XY star of five spins with a staggered mode

With Pauli matrices X, Y, Z, and no cut-off on the quanta, whose energy is the unit,
H = h + a†a + gV(a + a†), g = 0.5,
h = −0.5(X₁X₂ + Y₁Y₂ + X₁X₃ + Y₁Y₃ + X₁X₄ + Y₁Y₄ + X₁X₅ + Y₁Y₅),
V = X₁ − X₂ − X₃ − X₄ − X₅.
Enclose the lowest energy E.

Bounds are rounded outwards (lower ones down, upper ones up). Gaps come from the printed numbers.

h has the lowest level −2.449. With |A|² = A†A, dropping |a + gV|² leaves h − 0.25V² ≥ −4.623, where
V² = 5 − 2(X₁X₂ + X₁X₃ + X₁X₄ + X₁X₅ − X₂X₃ − X₂X₄ − X₂X₅ − X₃X₄ − X₃X₅ − X₄X₅).
The bound ignores the commutators
C = [h, V] = −i(Y₁Z₂ − Z₁Y₂ + Y₁Z₃ − Z₁Y₃ + Y₁Z₄ − Z₁Y₄ + Y₁Z₅ − Z₁Y₅),
D = [V, C] = 4(Y₁Y₂ + Z₁Z₂ + Y₁Y₃ + Z₁Z₃ + Y₁Y₄ + Z₁Z₄ + Y₁Y₅ + Z₁Z₅),
C†C = 8 − 2(X₁X₂ + X₁X₃ + X₁X₄ + X₁X₅ − Y₂Y₃ − Z₂Z₃ − Y₂Y₄ − Z₂Z₄ − Y₂Y₅ − Z₂Z₅ − Y₃Y₄ − Z₃Z₄ − Y₃Y₅ − Z₃Z₅ − Y₄Y₅ − Z₄Z₅).

Eigenstates have ⟨[H, Va]⟩ = ⟨(C − V)a − gV²⟩ = 0. Adding cg times this and its adjoint turns the square into |a + g(1 − c)V − gcC|², and leaves h − g²[(1 + c²)V² − c(1 − c)D + c²C†C]. Its lowest level, a lower bound on E for any c, is at least −4.600 at c = 0.02, −4.594 at 0.03, −4.589 at 0.05, −4.597 at 0.1 and −4.626 at 0.15 (near the best of eleven values tried, 10 ms in all). For c = 0.05 the operator is
h − 0.250625V² + 0.011875D − 0.000625C†C = −1.258125 + 0.0025(X₁X₂ + X₁X₃ + X₁X₄ + X₁X₅) − 0.4525(Y₁Y₂ + Y₁Y₃ + Y₁Y₄ + Y₁Y₅) + 0.0475(Z₁Z₂ + Z₁Z₃ + Z₁Z₄ + Z₁Z₅) − 0.50125(X₂X₃ + X₂X₄ + X₂X₅ + X₃X₄ + X₃X₅ + X₄X₅) − 0.00125(Y₂Y₃ + Z₂Z₃ + Y₂Y₄ + Z₂Z₄ + Y₂Y₅ + Z₂Z₅ + Y₃Y₄ + Z₃Z₄ + Y₃Y₅ + Z₃Z₅ + Y₄Y₅ + Z₄Z₅).

The adiabatic bound works with the coordinate q = (a + a†)/2 instead. The zero-point energy of an oscillator of frequency κ gives a†a ≥ (1 − κ²)q² − (1 − κ)/2, and what is left can be minimized at each q. The lowest level of h + qV is concave in q, so it lies above its chords, and its slope is at most 5 in size. At q = 0, ±0.4, …, ±3.2 it is at least −2.45, −3.545, −4.729, −5.923, −7.119, −8.316, −10.153, −12.123, −14.103. With κ = 0.1 the worst piece is −2.335 − 2.99q + 0.99q² − 0.45, at q ≈ 1.510, so E ≥ −5.043. A finer and wider grid gives −5.042 at κ = 0.1, and a coherent state at q = 1.5 gives E ≤ −4.569.

Ritz gives −3.424 with 1 quantum, −3.956 with 2, −4.417 with 4 and −4.5677 with 8. From below, E ≥ x if every 32×32 pivot Fₙ = h + n − x − (n + 1)g²VFₙ₊₁⁻¹V is positive, where a completed square shows Fₙ ≥ n/2 for large n. With that and Ritz at 38 quanta, E is in [−4.5703803, −4.5703802] (60 ms). Relative to the shift from h's level (≈ 2.12) the gaps are 2.5% (square), 0.88% (commutator) and 22% (adiabatic).

uncertified means | h | V² | D | C†C
lowest level at c = 0 | −0.81 | 15.27 | 6.44 | 9.73
at c = 0.05 | −2.14 | 9.84 | 1.91 | 3.57
Ritz state, with ⟨a†a⟩ ≈ 2.2 | −2.33 | 8.98 | 0.59 | 2.29

As g varies, with the lower bounds on the left:
g | square | commutator (c) | adiabatic (κ) | E | coherent state
0.125 | −2.566 | −2.561 (0.1) | −2.792 (0.65) | [−2.551, −2.550] | −2.533
0.25 | −2.946 | −2.938 (0.1) | −3.309 (0.35) | [−2.919, −2.918] | −2.908
0.375 | −3.622 | −3.614 (0.05) | −4.046 (0.2) | [−3.597, −3.596] | −3.593
0.5 | −4.623 | −4.589 (0.05) | −5.042 (0.1) | [−4.571, −4.570] | −4.569
0.75 | −12.159 | −12.136 (0.03) | −12.614 (0) | [−12.116, −12.115] | −12.113
1 | −23.048 | −23.038 (0.01) | −23.528 (0) | [−23.028, −23.027] | −23.027